Energy bounds for the spin-1 Heisenberg chain with bonds from the substitution A → AAAB, B → AA

An infinite chain has spins Sₙ of length 1 (ħ = 1). A bond of type A adds −2 Sₙ·Sₙ₊₁ to H, and one of type B adds Sₙ·Sₙ₊₁. The letters are those of the infinite word that A → AAAB, B → AA generates. Bound the ground-state energy per site, e.

Bounds are rounded outwards (lower ones down, upper ones up). Gaps come from the printed bounds.

The word begins AAABAAABAAABAAAAABAAABAA. The letter counts transform by [[3, 2], [1, 0]], with leading eigenvalue (3 + √17)/2, so A and B have frequencies (−1 + √17)/4 and (5 − √17)/4. Counting longer words in the substituted ones gives theirs likewise. Share each term equally among the windows of three spins that hold it. H is the sum of the windows' operators, so e is at least the mean of their lowest levels.

bonds | frequency | operator | lowest level
AA | (−3 + √17)/2 | −S₁·S₂ − S₂·S₃ | −2
AB | (5 − √17)/4 | −S₁·S₂ + 0.5 S₂·S₃ | −1.7924
BA | (5 − √17)/4 | 0.5 S₁·S₂ − S₂·S₃ | −1.7924

So e ≥ −1.9090.

On four spins equal shares give −1.8948. Shares may depend on the word, if they still add up along the chain. These optimized and rounded ones do better:

bonds | frequency | operator | lowest level
AAA | (−11 + 3√17)/4 | −0.5 S₁·S₂ − S₂·S₃ − 0.5 S₃·S₄ | −2
AAB | (5 − √17)/4 | −0.5 S₁·S₂ − 1.5 S₂·S₃ + 0.5 S₃·S₄ | −2.7432
ABA | (5 − √17)/4 | 0 | 0
BAA | (5 − √17)/4 | 0.5 S₁·S₂ − 1.5 S₂·S₃ − 0.5 S₃·S₄ | −2.7432

So e ≥ −1.8875.

On five spins equal shares give −1.8822. These optimized and rounded ones do better:

bonds | frequency | operator | lowest level
AAAA | −4 + √17 | −S₂·S₃ − S₃·S₄ | −2
AAAB | (5 − √17)/4 | 0 | 0
AABA | (5 − √17)/4 | −S₁·S₂ − 1.25 S₂·S₃ + 0.5 S₃·S₄ − 0.75 S₄·S₅ | −3.7177
ABAA | (5 − √17)/4 | −0.75 S₁·S₂ + 0.5 S₂·S₃ − 1.25 S₃·S₄ − S₄·S₅ | −3.7177
BAAA | (5 − √17)/4 | 0 | 0

So e ≥ −1.8763.

From above, cut the chain into blocks in symmetrized ground states, so that cut bonds average to zero. For example, open blocks have ground energies −2.000 for A, −2.000 for B, −6.000 for AAA, −5.507 for AAB and −5.547 for ABA. Optimized cuts give e ≤ −0.99999 for blocks of up to 2 spins, −1.452 for 4, −1.581 for 6, −1.670 for 8 and −1.710 for 10. With up to six, the main blocks are ABAAA (41% of the spins), AAABA (40%) and AAAAA (17%). After 5 substitutions A and B become blocks of 634 and 356 spins that tile the chain with the frequencies of A and B. On them, matrix-product states of bond dimension 16 have energies of at most −1172.36 and −657.15, so the mean energy over the mean length gives e ≤ −1.848.

In the optimized lower bounds below, each window may pass to the next any operator on their common spins, which can beat the shares printed above. A gap is the distance to −1.848, as a fraction of |e| ≈ 1.848.

spins | words | equal shares | gap | optimized | gap | time
3 | 3 | −1.9090 | 3.3% | −1.9090 | 3.3% | 0.1 s
4 | 4 | −1.8948 | 2.5% | −1.8874 | 2.1% | 0.2 s
5 | 5 | −1.8822 | 1.9% | −1.875 | 1.5% | 0.5 s
6 | 7 | −1.878 | 1.6% | −1.871 | 1.2% | 3 s

Hence −1.871 ≤ e ≤ −1.848. The lower bound comes from the optimized windows of six spins in this table, by a separate certificate that is not printed.